Weighted cluster bounds for the Kondo–Heisenberg model on the chain at n = 1

Spin-½ electrons move on an infinite one-dimensional lattice. Each site i also has a localized spin ½, labelled i′. The bonds are j–(j+1). Each site has two bonds.

  H = Σ_bonds [−t T_ij + J′ S_i′·S_j′] + Σ_sites J_K S_i·S_i′,

with T_ij = Σ_σ (c†_iσ c_jσ + h.c.) and S_i the spin at i. Here t = 1, J′ = 1 and J_K = 1. There is n = 1 electron per site, and e is the ground-state energy per site. How well do clusters of 2 to 5 sites bound e from below?

Bounds are rounded outwards (lower ones down, upper ones up), and levels are rounded down unless marked “about”. Unless stated otherwise, gaps and percentages come from the printed numbers.

Single bonds. Sharing each site's terms equally among its bonds writes H as a sum of two-site operators h.
  1 per cell: h = −T_12 + S_1′·S_2′ + 0.5(S_1·S_1′ + S_2·S_2′). With N = 0 to 4 electrons the lowest levels are −0.75, −0.375 − 0.25√31 ≥ −1.7670, −2.7873, −0.375 − 0.25√31 ≥ −1.7670 and −0.75.
The minima add, so e ≥ −2.7873.

Upper bounds come from trial states. Uncorrelated sites, filled at random so as to minimize just the on-site terms, have energy −0.75. A Fermi sea among frozen local spins (hardly any net spin) gives e ≤ −1.5626. Matrix-product states of bond dimension 16, 40 and 100 give e ≤ −1.7660, −1.7836 and −1.7886. A gap is the distance from a lower bound to −1.7886, relative to the energy −0.75 + 1.7886 = 1.0386 gained over the uncorrelated sites.

Anderson's clusters. Averaging a ground state over the lattice's symmetries keeps its energy and gives equivalent terms equal means. So if a cluster operator h has the same total coefficient, for each type of term, as one cell of H, then e = ⟨h⟩, which is at least the lowest level λ of h over all sectors of particle number and Sᶻ. Particle–hole symmetry makes a chemical potential unnecessary. A cluster's means refer to the lowest state of h, or to a mixture if there are several. The table gives the lower bound on e when each total is shared equally, and when the shares are optimized.
row | sites | bonds | largest sector | equal weights | optimized | gap | seconds
(a) | 0 1 2 | 2 | 56 | −2.1203 | −1.9737 | 18% | <0.1
(b) | 0 1 2 3 | 3 | 346 | −2.0879 | −1.9641 | 17% | 0.1
(c) | 0 1 2 3 4 | 4 | 2252 | −1.9809 | −1.8602 | 6.9% | 1
Optimized, (a) with 3 sites beats every equal-weight row.

Number the sites as listed, from 1. Row (a) has bonds 12 23. Its optimized weights round to
  h = −(T_12 + T_23)/2 + S_2·S_2′ + (S_1′·S_2′ + S_2′·S_3′)/2.
With 0, 1, 2, … electrons the lowest levels are about −0.50, −1.39, −1.974, −1.974, −1.974, −1.39, −0.50. The proved minimum gives e ≥ −1.9737.

Row (b) has bonds 12 23 34. Its optimized weights round to
  h = −0.5(T_12 + T_34)/2 − 0.5 T_23 + 0.07(S_1·S_1′ + S_4·S_4′)/2 + 0.93(S_2·S_2′ + S_3·S_3′)/2 + 0.5(S_1′·S_2′ + S_3′·S_4′)/2 + 0.5 S_2′·S_3′.
The levels are about −0.50, −1.14, −1.76, −1.86, −1.964, −1.86, −1.76, −1.14, −0.50. The proved minimum gives e ≥ −1.9641.

Row (c) has bonds 12 23 34 45. In its certificate, h is the sum over rows of the coefficient times the average of the operators.
operators | equal share | mean at equal shares (uncertified) | optimized coefficient, rounded
T_ij, total −1:
  T_12, T_45 | 1/2 | 1.52 | −0.32
  T_23, T_34 | 1/2 | 1.13 | −0.68
S_i·S_i′, total 1:
  S_1·S_1′, S_5·S_5′ | 2/5 | −0.27 | −0.05
  S_2·S_2′, S_4·S_4′ | 2/5 | −0.11 | 0.69
  S_3·S_3′ | 1/5 | −0.23 | 0.36
S_i′·S_j′, total 1:
  S_1′·S_2′, S_4′·S_5′ | 1/2 | −0.55 | 0.32
  S_2′·S_3′, S_3′·S_4′ | 1/2 | −0.38 | 0.68
The levels are about −0.47, −1.01, −1.52, −1.74, −1.860, −1.861, −1.860, −1.74, −1.52, −1.01, −0.47. The proved minimum gives e ≥ −1.8608. A separate certificate, not shown, has less rounded coefficients, and its own minimum over all particle numbers gives −1.8602. Equal weights let ⟨T_12⟩ exceed ⟨T_23⟩ by 0.39, and the optimum brings both to about 1.28.

Reweighting (c) gains 0.1207, or 63% of its gap at equal weights. By the unrounded bounds of separate runs, reweighting only S_i·S_i′ with S_i′·S_j′ gives 70% of that gain and only T_ij gives 20%.

The gap 0.0716 of (c) splits among the terms of H by the difference of their uncertified means:
term | coefficient per site | mean in the bound | in the best trial state | part of the gap
T_ij | −1 | 1.2788 | 1.2015 | 0.077
S_i·S_i′ | 1 | −0.1377 | −0.1751 | −0.037
S_i′·S_j′ | 1 | −0.4437 | −0.4120 | 0.032

Result: −1.8602 ≤ e ≤ −1.7886, a gap of 6.9%. The lower bound comes from the separate certificate for row (c). The best mean-field energy found, −1.5626, is too high by 0.2260 to 0.2976.